Order of two Bloch levels at M in a hexagonal lattice with space group P6₃22

A particle in the infinite continuum has H = −∇² + V, with

V = 0.6 C₁ − 0.5 C₂ + 0.6 C₃
C₁ = cos x + cos y + cos(x − y)
C₂ = [sin(2x − y) − sin(x − 2y) − sin(x + y)] cos z
C₃ = [sin x − sin y − sin(x − y)] sin 3z

The coordinates are the phases bᵢ·r of the cell's reciprocal basis, so ∇² = ∂x² + ∂x∂y + ∂y² + 0.25∂z², with energies in units of ħ²b₁²/2m. Reciprocal vectors G = (h, j, l) have integer entries, and |G|² = h² + hj + j² + 0.25l².

At Bloch vector k = (1/2, 0, 0), sector A is odd under (x, y, z) → (−x, −x + y, −z) and (−x, −y, z + π). Sector B is even under (−x, −x + y, −z) and (−x, −y, z + π). Bound their lowest levels, E_A and E_B, and Δ = E_B − E_A.

Bounds are rounded outwards (lower ones down, upper ones up), and each term in a sum's upper bound is rounded up. Percentages, and bounds on Δ for this V, come from the printed numbers.

Term by term V ≥ −(0.6×3 + 0.5×3 + 0.6×3) = −5.1, and subdividing the cell proves V ≥ v = −2.46.

Sector A has symmetrized waves of kinetic energy 0.25, 0.5, 1, …, of which ten are needed.

function | kinetic energy t | mean square
f₁ = sin(x/2) | 0.25 | 1/2
f₂ = sin(3x/2 − y) + sin(x/2 + y) | 1.75 | 1
f₃ = cos(3x/2 − y) cos z − cos(x/2 + y) cos z | 2 | 1/2
f₄ = sin(3x/2) | 2.25 | 1/2
f₅ = cos(x/2) sin 3z | 2.5 | 1/4
f₆ = cos(x/2 − y) sin 3z | 3 | 1/4
f₇ = cos(3x/2 − 2y) cos z − cos(x/2 − 2y) cos z | 3.5 | 1/2
f₈ = cos(3x/2 − y) sin 3z + cos(x/2 + y) sin 3z | 4 | 1/2
f₉ = cos(3x/2) sin 3z | 4.5 | 1/4
f₁₀ = cos(5x/2 − y) cos z − cos(3x/2 + y) cos z | 5 | 1/2

C₁f₁ = −(1/2) f₁ + (1/2) f₂ + (1/2) f₄
C₂f₁ = (1/2) f₃ + (1/2) f₇ − (1/2) f₁₀
C₃f₁ = (1/2) f₅ − f₆ + (1/2) f₈ − (1/2) f₉
Vf₁ = −0.3 f₁ + 0.3 f₂ − 0.25 f₃ + 0.3 f₄ + 0.3 f₅ − 0.6 f₆ − 0.25 f₇ + 0.3 f₈ − 0.3 f₉ + 0.25 f₁₀

So f₁ has energy θ = 0.25 − 0.3 = −0.05, and squared couplings (after normalization) w₂ = 0.3²×2 = 0.18, w₃ = 0.25² = 0.0625, w₄ = 0.3² = 0.09, w₅ = 0.3²/2 = 0.045, w₆ = 0.6²/2 = 0.18, w₇ = 0.25² = 0.0625, w₈ = 0.3² = 0.09, w₉ = 0.3²/2 = 0.045 and w₁₀ = 0.25² = 0.0625. W = V − v is nonnegative with mean 2.16 in f₁, so Cauchy–Schwarz gives W ≥ |Wf₁⟩⟨Wf₁|/⟨f₁, Wf₁⟩ (Aronszajn). This rank-one term lifts the lowest level of −∇² + v from −2.21 to at least E, for any E between that and the next level, −1.96, at which Σ w/(t + v − E) ≤ 2.16²/(E + 2.21) − 2.16. At E = −1.97 the left side is 0.18/1.26 + 0.0625/1.51 + 0.09/1.76 + 0.045/2.01 + 0.18/2.51 + 0.0625/3.01 + 0.09/3.51 + 0.045/4.01 + 0.0625/4.51 ≤ 0.143 + 0.042 + 0.052 + 0.023 + 0.072 + 0.021 + 0.026 + 0.012 + 0.014 = 0.405 and the right is at least 17.28, so E_A ≥ −1.97. V averages 0 in f₂, so f₁ + u f₂ has energy (−0.05 + 1.2 u + 3.5 u²)/(1 + 2 u²), and u = −0.16 gives E_A ≤ −0.14.

Sector B starts at t = 0.25, 0.5, 0.75, …, of which ten are needed.

function | t | mean square
g₁ = cos(x/2) | 0.25 | 1/2
g₂ = cos(x/2 − y) | 0.75 | 1/2
g₃ = cos(3x/2 − y) + cos(x/2 + y) | 1.75 | 1
g₄ = sin(3x/2 − y) cos z − sin(x/2 + y) cos z | 2 | 1/2
g₅ = cos(3x/2) | 2.25 | 1/2
g₆ = sin(x/2) sin 3z | 2.5 | 1/4
g₇ = sin(3x/2 − 2y) cos z + sin(x/2 − 2y) cos z | 3.5 | 1/2
g₈ = sin(3x/2 − y) sin 3z + sin(x/2 + y) sin 3z | 4 | 1/2
g₉ = sin(3x/2) sin 3z | 4.5 | 1/4
g₁₀ = sin(5x/2 − y) cos z − sin(3x/2 + y) cos z | 5 | 1/2

C₁g₁ = (1/2) g₁ + g₂ + (1/2) g₃ + (1/2) g₅
C₂g₁ = (1/2) g₄ − (1/2) g₇ + (1/2) g₁₀
C₃g₁ = (1/2) g₆ − (1/2) g₈ + (1/2) g₉
Vg₁ = 0.3 g₁ + 0.6 g₂ + 0.3 g₃ − 0.25 g₄ + 0.3 g₅ + 0.3 g₆ + 0.25 g₇ − 0.3 g₈ + 0.3 g₉ − 0.25 g₁₀

Here θ = 0.25 + 0.3 = 0.55, and w₂ = 0.6² = 0.36, w₃ = 0.3²×2 = 0.18, w₄ = 0.25² = 0.0625, w₅ = 0.3² = 0.09, w₆ = 0.3²/2 = 0.045, w₇ = 0.25² = 0.0625, w₈ = 0.3² = 0.09, w₉ = 0.3²/2 = 0.045 and w₁₀ = 0.25² = 0.0625. Now W has mean 2.76, and E = −1.97 lies between −2.21 and −1.96. The sum is 0.36/0.26 + 0.18/1.26 + 0.0625/1.51 + 0.09/1.76 + 0.045/2.01 + 0.0625/3.01 + 0.09/3.51 + 0.045/4.01 + 0.0625/4.51 ≤ 1.385 + 0.143 + 0.042 + 0.052 + 0.023 + 0.021 + 0.026 + 0.012 + 0.014 = 1.718, against 2.76²/0.24 − 2.76 ≥ 28.98, so E_B ≥ −1.97. V averages 0 in g₂, so g₁ + u g₂ has energy (0.55 + 1.2 u + 0.75 u²)/(1 + u²), and u = −0.85 gives E_B ≤ 0.05.

So far −1.83 ≤ Δ ≤ 2.02, which leaves the order open. Now let P project on a sector's n functions of least kinetic energy, listed above or not. Ritz's upper bound ignores the rest. Schur's lower bound keeps the couplings to them, but lowers V to −2.46 among them. Aronszajn's lowers W = V + 2.46 ≥ 0 to WP(PWP)⁻¹PW, and also bounds the second level, which Temple's inequality needs.

sector | n | Ritz (upper) | Schur | Aronszajn | Temple | (upper − best lower)/splitting | time
A | 1 | −0.05 | −1.97 | −1.97 | no bound | 1327% | 3 ms
A | 3 | −0.05 | −1.29 | −1.23 | no bound | 815% | 4 ms
A | 8 | −0.16 | −0.67 | −0.60 | no bound | 304% | 4 ms
A | 18 | −0.30 | −0.44 | −0.42 | −1.92 | 83% | 6 ms
A | 41 | −0.3681 | −0.3749 | −0.3744 | −0.5176 | 4.4% | 11 ms
A | 92 | −0.37274 | −0.37339 | −0.37337 | −0.39420 | 0.44% | 29 ms
A | 204 | −0.3732723 | −0.3732794 | −0.3732793 | −0.3737073 | 0.0048% | 0.1 s
A | 273 | −0.37327793 | −0.37327883 | −0.37327882 | −0.37334352 | 0.00062% | 0.2 s
B | 1 | 0.55 | −1.97 | −1.97 | no bound | 1742% | 3 ms
B | 3 | 0.05 | −1.48 | −1.47 | no bound | 1050% | 4 ms
B | 7 | 0.03 | −0.84 | −0.69 | no bound | 498% | 4 ms
B | 17 | −0.11 | −0.36 | −0.32 | no bound | 145% | 5 ms
B | 38 | −0.220 | −0.232 | −0.232 | −1.585 | 8.3% | 10 ms
B | 84 | −0.2274 | −0.2289 | −0.2288 | −0.4522 | 0.97% | 24 ms
B | 186 | −0.228571 | −0.228583 | −0.228583 | −0.231941 | 0.0083% | 89 ms
B | 276 | −0.2285798 | −0.2285814 | −0.2285813 | −0.2291235 | 0.0010% | 0.2 s

Hence 0.14469663 ≤ Δ ≤ 0.14469902, and A is lower. Among all the levels at this k (uncertified), E_A is band 1 and E_B is band 2.

First-order perturbation theory gives Δ = 0.6. Second order gives −0.05 − 0.18/1.5 − 0.0625/1.75 − 0.09/2 − 0.045/2.25 − 0.18/2.75 − 0.0625/3.25 − 0.09/3.75 − 0.045/4.25 − 0.0625/4.75 ≈ −0.4031 for A, which is provably too low, by about 21% of |Δ|. For B it gives 0.55 − 0.36/0.5 − 0.18/1.5 − 0.0625/1.75 − 0.09/2 − 0.045/2.25 − 0.0625/3.25 − 0.09/3.75 − 0.045/4.25 − 0.0625/4.75 ≈ −0.4577, which is provably too low, by about 158% of |Δ|.

By Hellmann–Feynman, ⟨C⟩ is a level's slope in that term's amplitude. The means in the converged states are uncertified, and the last column is proved.

term | mean in f₁ | in state A | in g₁ | in state B | Δ without the term
C₁ | −1/2 | −0.86 | 1/2 | −0.88 | [0.0524, 0.0525]
C₂ | 0 | 0.15 | 0 | 0.15 | [0.143, 0.144]
C₃ | 0 | −0.54 | 0 | −0.60 | [0.159, 0.160]